He⁺ in a harmonic well, m = 1, odd in z: a lower bound from the local energy, built term by term

An electron moves at distance r from a charge 2 fixed at the origin, and at distance ρ from the z axis. A harmonic trap centred on the origin has frequency 0.5 along z and 0 across. E is the lowest level with angular momentum 1 about the z axis that is odd in z. In atomic units
  H = −∇²/2 + V, with V = z²/8 − 2/r.
A large variational calculation gives E ≈ 0.290243 (computed), and the continuum for this symmetry starts at 0.75. The task is to prove a lower bound without a basis set.

The configurations are 0 ≤ ρ ≤ r, and V = −2/r + r²/8 − ρ²/8. The lowest state is unique and has no nodes beyond those that its symmetry forces, so it is χ times a function of r and ρ, where χ = (x + iy)z. As ∇²χ = 0, ∇²(χf) = χΔf, where Δf = ∇²f + 2∇χ·∇f/χ. Then
  |∇r|² = 1, |∇ρ|² = 1, ∇r·∇ρ = ρ/r, Δr = 6/r, Δρ = 3/ρ.

The local energy of φ = χ exp(−S) is
  W = Hφ/φ = V + ΔS/2 − |∇S|²/2.
For any state ψ of this form, integration by parts gives ⟨ψ|H − W|ψ⟩ = ∫|∇ψ − ψ∇φ/φ|²/2 ≥ 0, so E ≥ inf W (Barta's inequality). Here S must be finite inside the region. It may have cusps, but no kink across a surface, which would add a delta function to W. W is concave in the coefficients of S, so optimizing them is a convex problem with one constraint for each configuration, and only a few constraints are active. Adding a multiple of f to S changes W at the rate Δf/2 − ∇S·∇f. It can raise the best bound by at most its coefficient times the sum of these rates, weighted by the active constraints' Lagrange multipliers. Limits are for ε → 0⁺. Where W diverges, the constraint is that its leading coefficient is not negative, and the rates are those of that coefficient. The rates use the printed coefficients. Multipliers and optimized values are only computed. The multipliers add up to 1, apart from those where W diverges, and negligible ones are left out. “Proved” means that W ≥ the bound, with its denominators cleared, was verified rigorously for all configurations by Bernstein subdivision. Proved bounds are rounded down, and the gaps and their percentages come from the bounds and E as printed.

Start with S = αr, for which
  W = (3α − 2)/r − α²/2 + r²/8 − ρ²/8.
With α = 0.7, E ≥ −0.25 is proved, which leaves a gap of 0.54 to the computed E.
At the optimum, the active constraints are:
  (1) r = 1/ε, ρ = 1/ε (far away, perpendicular to the axis): W → −α²/2, multiplier 0.56
  (2) r = 2, ρ = 2 (perpendicular to the axis): W = −α²/2 + 3α/2 − 1, multiplier 0.44
Constraint (2) lies on r = ρ, where
  W = (3α − 2)/ρ − α²/2.

Each new term comes from a scan of simple ones, with constants sized from the variational wave function. Every candidate in turn is added, with all the coefficients roughly optimized, and one is picked by how much of the gap it closes, with a penalty for a long Δf. The other candidates shown are sampled afterwards, favouring those that gain, but leaving out any that beat it or nearly tie. Pairs of the candidates shown are tried too, though some may be skipped. A pair is kept only if it looks clearly better than those tried that include the term picked and have no tiny coefficient. The search also tries dropping a term that it added earlier, or changing any constant in it. These tries are reported only when they are adopted.

Round 1. About 70 candidates are tried for a term βf, including these:
  f = ρ²/(10 + r), Δf = 8/(10 + r) − 10ρ²/(r(10 + r)²) + 2ρ²/(10 + r)³.
  f = ρ⁴/(3 + r)³, Δf = 24ρ²/(3 + r)³ − 42ρ⁴/(r(3 + r)⁴) + 12ρ⁴/(3 + r)⁵.
  f = ρ³/r, Δf = 15ρ/r − 10ρ³/r³. It makes ε²W → −2β² at r = 1/ε, ρ = 1/ε, so β = 0.
  f = r(r² − ρ²)/(1 + r), Δf = 2(8r² − 5ρ² + 10r³ − 4rρ² + 3r⁴)/(r(1 + r)³).
The rates are left out, because not all their weighted sums are reliable.
With all the coefficients optimized again:
  f | best β | bound
  ρ²/(10 + r) | −1.7 | 0.00
  ρ⁴/(3 + r)³ | −1.7 | 0.00
  r(r² − ρ²)/(1 + r) | 0.20 | 0.25
Keep r(r² − ρ²)/(1 + r), so that S = αr + βr(r² − ρ²)/(1 + r).
With β = 0.198 and α = 0.77, E ≥ 0.251 is proved, which leaves a gap of 0.039.
At the optimum, the active constraints are:
  (1) r = 2.85, ρ = 2.85 (perpendicular to the axis): W = −α²/2 + 20α/19 + 171β/77 − 40/57, multiplier 0.66
  (2) r = 2.7, ρ = 0 (along the axis): multiplier 0.34
Constraint (2) lies on ρ = 0, where
  W = (3α − 2)/r + r²/8 + 8βr/(1 + r) − 6βr²/(1 + r)² + βr³/(1 + r)³ − (α + 3βr²/(1 + r) − βr³/(1 + r)²)²/2.

Round 2. About 70 candidates are tried for a term γf, including these:
  f = ln(3 + r² − ρ²), Δf = 6/(3 + r² − ρ²) − 4r²/(3 + r² − ρ²)² + 4ρ²/(3 + r² − ρ²)².
  f = r/(10 + ρ²), Δf = 6/(r(10 + ρ²)) − 8r/(10 + ρ²)² − 4ρ²/(r(10 + ρ²)²) + 8rρ²/(10 + ρ²)³.
  f = ρ, Δf = 3/ρ. It makes εW → 3γ/2 at r = 2 + ε, ρ = ε, so γ ≥ 0.
  f = ρ²/(30 + ρ²), Δf = 7200/(30 + ρ²)³.
With all the coefficients optimized again:
  f | rates at (1), (2) | weighted sum | best γ | bound
  ln(3 + r² − ρ²) | 1, −0.72 | 0.42 | 0.039 | 0.263
  r/(10 + ρ²) | 0.017, −0.16 | −0.043 | −0.73 | 0.276
  ρ | −0.24, +∞ | +∞ | 0.043 | 0.263
  ρ²/(30 + ρ²) | −0.026, 0.13 | 0.027 | 0.74 | 0.263
Keep r/(10 + ρ²), so that S = αr + βr(r² − ρ²)/(1 + r) + γr/(10 + ρ²).
With γ = −0.7, β = 0.211 and α = 0.8, E ≥ 0.2757 is proved, which leaves a gap of 0.015.
At the optimum, the active constraints are:
  (1) r = 3.8, ρ = 3.8 (perpendicular to the axis): multiplier 0.53
  (2) r = 3.35, ρ = 1.98 (at 36° to the axis): multiplier 0.34
  (3) r = 1.16, ρ = 1.16 (perpendicular to the axis): multiplier 0.13

Round 3. About 70 candidates are tried for a term δf, including these:
  f = (r² − ρ²)²/(1 + r)², Δf = 2(10r + 6r² + 14ρ² − r³ + 11rρ²)(r² − ρ²)/(r(1 + r)⁴).
  f = (r² − ρ²)²/(1 + r)³, Δf = 2(10r − r² + 21ρ² − 5r³ + 15rρ²)(r² − ρ²)/(r(1 + r)⁵).
  f = ln(1 + r), Δf = 6/(r(1 + r)) − 1/(1 + r)².
  f = ρ⁶/r⁵, Δf = 48ρ⁴/r⁵ − 60ρ⁶/r⁷.
With all the coefficients optimized again:
  f | rates at (1), (2), (3) | weighted sum | best δ | bound
  (r² − ρ²)²/(1 + r)² | 0, −2.8, 0 | −0.95 | −0.0046 | 0.2788
  (r² − ρ²)²/(1 + r)³ | 0, −0.63, 0 | −0.21 | −0.020 | 0.2789
  ln(1 + r) | −0.025, −0.18, 0.74 | 0.022 | 0.11 | 0.2771
  ρ⁶/r⁵ | −2.4, 0.59, −5.9 | −1.8 | −0.0029 | 0.2802
Keep ρ⁶/r⁵, so that S = αr + βr(r² − ρ²)/(1 + r) + γr/(10 + ρ²) + δρ⁶/r⁵.
With δ = −0.003, γ = −0.8, β = 0.2105 and α = 0.8, E ≥ 0.28 is proved, which leaves a gap of 0.010.
At the optimum, the active constraints are:
  (1) r = 3.08, ρ = 2.53 (at 55° to the axis): multiplier 0.85
  (2) r = 4, ρ = 4 (perpendicular to the axis): multiplier 0.08
  (3) r = 1.1, ρ = 1.1 (perpendicular to the axis): multiplier 0.07

Round 4. About 60 candidates are tried for a term ηf, including these:
  f = ln(10 + ρ), Δf = 3/(ρ(10 + ρ)) − 1/(10 + ρ)². It makes εW → 3η/20 at r = 2 + ε, ρ = ε, so η ≥ 0.
  f = r²/(10 + r²), Δf = 20(70 + 3r²)/(10 + r²)³.
  f = ρ²/(1 + r)², Δf = 8/(1 + r)² − 20ρ²/(r(1 + r)³) + 6ρ²/(1 + r)⁴.
  f = (r² − ρ²)²/(10 + r)², Δf = 2(1000r + 60r² + 140ρ² − r³ + 11rρ²)(r² − ρ²)/(r(10 + r)⁴).
  f = r(r² − ρ²)/(10 + r), Δf = 16r/(10 + r) − 10ρ²/(r(10 + r)) − 12r²/(10 + r)² + 12ρ²/(10 + r)² + 2r³/(10 + r)³ − 2rρ²/(10 + r)³.
  f = rρ²/(1 + r), Δf = 8r/(1 + r) + 10ρ²/(r(1 + r)) − 12ρ²/(1 + r)² + 2rρ²/(1 + r)³. It makes ε²W → −2η² at r = 1/ε, ρ = 1/ε, so η = 0.
  f = r²/(10 + r), Δf = 14/(10 + r) − 10r/(10 + r)² + 2r²/(10 + r)³.
With all the coefficients optimized again:
  f | rates at (1), (2), (3) | weighted sum | best η | bound
  ln(10 + ρ) | −0.011, −0.033, 0.052 | −0.0084 | no gain (meaning under about 1% of what is left to gain)
  r²/(10 + r²) | −0.053, −0.028, 0.39 | −0.020 | −0.13 | 0.2816
  ρ²/(1 + r)² | 0.0091, −0.13, −0.27 | −0.022 | −0.033 | 0.2806
  (r² − ρ²)²/(10 + r)² | 0.044, 0, 0 | 0.037 | 0.035 | 0.2810
  r(r² − ρ²)/(10 + r) | −0.058, 0.86, 0.30 | 0.041 | 0.039 | 0.2812
  r²/(10 + r) | −0.027, 0.0099, 0.45 | 0.0093 | 0.049 | 0.2806
Some of their pairs, including the one that looked best, as ηf + ζg:
  f | g | best η, ζ | bound
  r²/(10 + r²) | ρ²/(1 + r)² | −0.11, −0.019 | 0.2817
  r²/(10 + r²) | r(r² − ρ²)/(10 + r) | −0.21, 0.040 | 0.2832
  ρ²/(1 + r)² | r(r² − ρ²)/(10 + r) | −0.094, 0.067 | 0.2843
  r²/(10 + r²) | r²/(10 + r) | −0.25, −0.076 | 0.2819
Keep ρ²/(1 + r)² and r(r² − ρ²)/(10 + r), so that S = αr + βr(r² − ρ²)/(1 + r) + γr/(10 + ρ²) + δρ⁶/r⁵ + ηρ²/(1 + r)² + ζr(r² − ρ²)/(10 + r).
With ζ = 0.067, η = −0.1, δ = −0.0025, γ = −0.7, β = 0.1828 and α = 0.802, E ≥ 0.2841 is proved, which leaves a gap of 0.0061.

In all, S = 0.802r + 0.1828r(r² − ρ²)/(1 + r) − 0.7r/(10 + ρ²) − 0.0025ρ⁶/r⁵ − 0.1ρ²/(1 + r)² + 0.067r(r² − ρ²)/(10 + r)
gives E ≥ 0.2841. The gap is 1.1% of the first one, and 1.3% of the binding energy. Optimized, all the terms give 0.2843, and leaving out one that was added earlier would give:
  without r(r² − ρ²)/(1 + r): 0.168
  without r/(10 + ρ²): 0.2706
  without ρ⁶/r⁵: 0.2821
  without ρ²/(1 + r)²: 0.2812